Ground state of 29 particles with the Riesz repulsion 1/r² in a 3D harmonic trap

29 identical classical particles move in 3 dimensions, each with the energy U = ρ²/2 at distance ρ from the centre. Each of the 406 pairs adds v = 1/r², with r the straight-line distance. Enclose the lowest energy E₀ over all configurations.

Bounds are rounded outwards (lower ones down, upper ones up). Gaps come from the printed bounds.

The tangent in r² at r = 2.76 gives v ≥ 0.26254 − 0.017234r² (rounded outwards). As Σ_pairs r² ≤ 29 Σρ², each particle is left with U − 0.499786ρ² ≥ 0, and E₀ ≥ 106.5.

The best of 600 numerical descents (point group C1), with its particles grouped by ρ, and with distances and energies from the unrounded positions:
particles | ρ | nearest r | ΣU | Σv within
4 | 0.91 to 0.94 | 1.5 to 1.51 | 1.71 | 2.63
25 | 2.15 to 2.39 | 1.53 to 1.64 | 64.88 | 43.67
Pairs between rows add 20.29. The total, verified and rounded up, gives E₀ ≤ 133.18.

Let K(x, x′) = Σ_m K_m(ρ, ρ′) P_m(cos γ), with Legendre polynomials of the angle γ at the centre. If each K_m is a positive semidefinite form in a few functions of ρ, then Σ_ij K, with i = j included, is a sum of squares. Subtracting it and sharing the one-body terms among the pairs gives E₀ ≥ 406 min [v − 2K(x, x′) + W(x) + W(x′)] with W = [U − K(x, x)]/28. With functions adapted to the trial configuration above, a semidefinite program picks K at sampled positions, and the minimum is then bounded rigorously on small cells, and far out by the growth of U. Its dual, the relaxed optimum, is a pair distribution that no configuration need have. The table gives its (uncertified) particle count and mean ρ in zones cut midway between the rows above. Gaps are relative to 29a|v′(a)| = 23.8, with a = 1.56 the median nearest distance.
functions for m = 0, 1, … | relaxed optimum | lower bound | gap | seconds
3 1 1 1 | 3.59 at 1.2, 25.41 at 1.95 | 116.9 | 68% | 6.8
4 3 2 1 1 1 | 0.98 at 0.65, 28.02 at 2.07 | 127.92 | 22% | 7.1
5 3 3 2 2 1 1 1 | 4.58 at 1.07, 24.42 at 2.26 | 132.14 | 4.4% | 7.1
6 4 4 3 3 2 2 2 1 1 | 4.11 at 0.94, 24.89 at 2.28 | 132.91 | 1.1% | 10
7 5 5 4 4 3 3 2 2 2 1 1 1 | 4.13 at 0.94, 24.87 at 2.28 | 132.97 | 0.88% | 9.4

A harmonic costs nothing on a thin shell where its own sum vanishes. On the trial's largest row, the unrounded angles give Σ_ij P_m(cos γ) = 0.002, 0.01, 0.16, 0.14, 0.5, 0.7, 1.49, 34.6, 120.76, 26.07, 9.79, 4.51 for m = 1 to 12. Of the best kernel's gap of 0.21 (with shares from unrounded values), 22% is the trial's Σ_ij K, led by m = 5 (6%), m = 6 (4%), m = 3 (3%) and m = 7 (3%). Passing from sampled positions to whole cells loses 11%, and the rest is pairs above the minimum.

The number n of particles with ρ < 1.5625 is 4 in the trial and 4.13 in the best kernel's relaxed optimum. Once n is fixed, pairs with two, one or no particles there can have separate minima. For n = 4 a new kernel gives 6 × 0.32482 + 100 × 0.32699 + 300 × 0.32775 ≥ 132.97. One more kernel is made for n = 0 to 3 together and one for n = 5 to 29 together (28 s in all), and each n takes the best bound from any kernel, the earlier ones included:
n | E, at least
0 to 1 | 133.28
2 | 133.20
3 | 133.08
4 | 132.97
5 | 133.00
6 | 133.06
7 | 133.13
8 to 29 | 133.20
Bounds above 133.18 rule out all but n = 3 to 7 for a ground state. In all, 132.97 ≤ E₀ ≤ 133.18, a gap of 0.88% against the tangent's 112%.